Ground-state bootstrap of a loop of three Josephson junctions

Superconducting islands 1 and 2 and the ground, 0, are joined by the junctions 1–0, 1–2 (area 0.5) and 2–0. A junction of the default area, 1, has capacitance C and Josephson energy 1, in units of e²/2C. H = 4nᵀc⁻¹n + V, where c is the capacitance matrix in units of C, nⱼ = −i ∂/∂φⱼ counts Cooper pairs, with no cut-off, and
  V = −cos φ₁ − cos φ₂ − 0.5 cos(φ₁ − φ₂).
Bound the ground energy E₀ on both sides.

Bounds, including derived ones, are rounded outwards (lower ones down, upper ones up). Gaps and growth factors come from the printed numbers, and keep two significant digits.

Here c = [1.5, −0.5; −0.5, 1.5], so the charging energy is 3n₁² + 2n₁n₂ + 3n₂². The ground state is invariant under (φ₁, φ₂) → (−φ₁, −φ₂) and (φ₁, φ₂) → (φ₂, φ₁). For an angle θ, write i[H, θ] = 2κm with [θ, m] = i, and V′ = i[m, V]. The stationarity of m sin tθ is the recursion 2κt⟨m cos tθ m⟩ = ⟨V′ sin tθ⟩ − ½κt³⟨cos tθ⟩. For instance, at t = 1:
  θ = φ₁: κ = 3, m = (3n₁ + n₂)/3, V′ = (3 sin φ₁ + sin φ₂ + sin(φ₁ − φ₂))/3
    ⟨m cos θ m⟩ = (3 − 9⟨cos φ₁⟩ + ⟨cos φ₂⟩ − 3⟨cos 2φ₁⟩ − ⟨cos(φ₁ + φ₂)⟩ + ⟨cos(φ₁ − φ₂)⟩ − ⟨cos(2φ₁ − φ₂)⟩)/36
  θ = φ₁ − φ₂: κ = 4, m = 0.5n₁ − 0.5n₂, V′ = 0.5 sin φ₁ − 0.5 sin φ₂ + 0.5 sin(φ₁ − φ₂)
    ⟨m cos θ m⟩ = (1 + ⟨cos φ₁⟩ + ⟨cos φ₂⟩ − 8⟨cos(φ₁ − φ₂)⟩ − ⟨cos(2φ₁ − φ₂)⟩ − ⟨cos(φ₁ − 2φ₂)⟩ − ⟨cos(2φ₁ − 2φ₂)⟩)/32

For a real periodic F, H is the local energy ε = (H exp F)/exp F plus a positive form in the operators ∂ⱼ − ∂ⱼF. Take
  F = 0.27 cos φ₁ + 0.27 cos φ₂ + 0.12 cos(φ₁ − φ₂)
  ∂₁F = −0.27 sin φ₁ − 0.12 sin(φ₁ − φ₂)
  ∂₂F = −0.27 sin φ₂ + 0.12 sin(φ₁ − φ₂)
  ε = −0.2475 − 0.2548 cos φ₁ − 0.2548 cos φ₂ + 0.10935 cos 2φ₁ + 0.0729 cos(φ₁ + φ₂) − 0.0929 cos(φ₁ − φ₂) + 0.10935 cos 2φ₂ + 0.0648 cos(2φ₁ − φ₂) + 0.0648 cos(φ₁ − 2φ₂) + 0.0288 cos(2φ₁ − 2φ₂)
A sum of squares proves ε ≥ −0.67, so E₀ ≥ −0.67.

At level L, an operator O combines products of up to L of V's exponentials, and of up to L − 1 with one nⱼ. Every state has ⟨O†O⟩ ≥ 0, and the ground state is stationary and has ⟨O†[H, O]⟩ ≥ 0 too. The least and greatest ⟨H⟩ that they allow bound E₀, by exactly checked semidefinite duals. The gap is from the lower bound to the best trial energy, relative to the energy gained from V, −E₀ ≈ 0.409.

L | operators | lower, from ⟨O†O⟩ alone | lower | upper | gap | seconds
1 | 9 | −0.675 | −0.480 | none | 0.17 | 0.08
2 | 33 | −0.422 | −0.40887 | 0.523 | 3.5×10⁻⁴ | 0.2
3 | 75 | −0.40912 | −0.408727813 | 0.290 | 1.7×10⁻⁸ | 1

Trial states give E₀ ≤ −0.371 (a product state) and E₀ ≤ −0.408727806 (all |nⱼ| ≤ 15). The bootstrap's upper bound can't pass about 0.059, the ground energy with n shifted by (0.5, 0.5), whose commutators are the same. With constraints left out at level 2:

restriction | lower | distance from the best trial energy grows by
no exponential multiplies an nⱼ | −0.4186 | ×69
⟨O†[H, O]⟩ ≥ 0 only at level 1, stationarity kept | −0.4185 | ×69
no product of two exponentials | −0.429 | ×140
no new operator uses φ₁ or φ₂ | −0.469 | ×420
no new operator uses φ₁ − φ₂ | −0.4169 | ×57

The constraints bound other means too. The last two columns are uncertified.

mean of | certified at level 2, with ⟨H⟩ ≤ the trial energy | an optimum of ⟨O†O⟩ ≥ 0 at level 1 | product state
cos φ₁ | [0.3531, 0.3588] | 0.48 | 0.35
cos(φ₁ − φ₂) | [0.2339, 0.2401] | 0.37 | 0.12
n₁² | [0.0747, 0.0773] | 0.087 | 0.064
n₁n₂ | [−0.0177, −0.0166] | −0.022 | 0 within 10⁻⁴

O = −sin φ₁ − sin φ₂ has zero mean, ⟨O[H, O]⟩ ≤ 3.485 and ⟨O²⟩ ≥ 1.088, so E₁ − E₀ ≤ 3.204 (diagonalization gives 3.024). With a flux phase of π/2 on junction 1–2 instead, level 2 and a trial state put E₀ in [−0.35333, −0.35324], higher by at least 0.0553. With a flux phase of π on junction 1–2 instead, level 2 and a trial state put E₀ in [−0.29470, −0.29463], higher by at least 0.114. Second-order perturbation theory gives −0.3646, which is provably too high.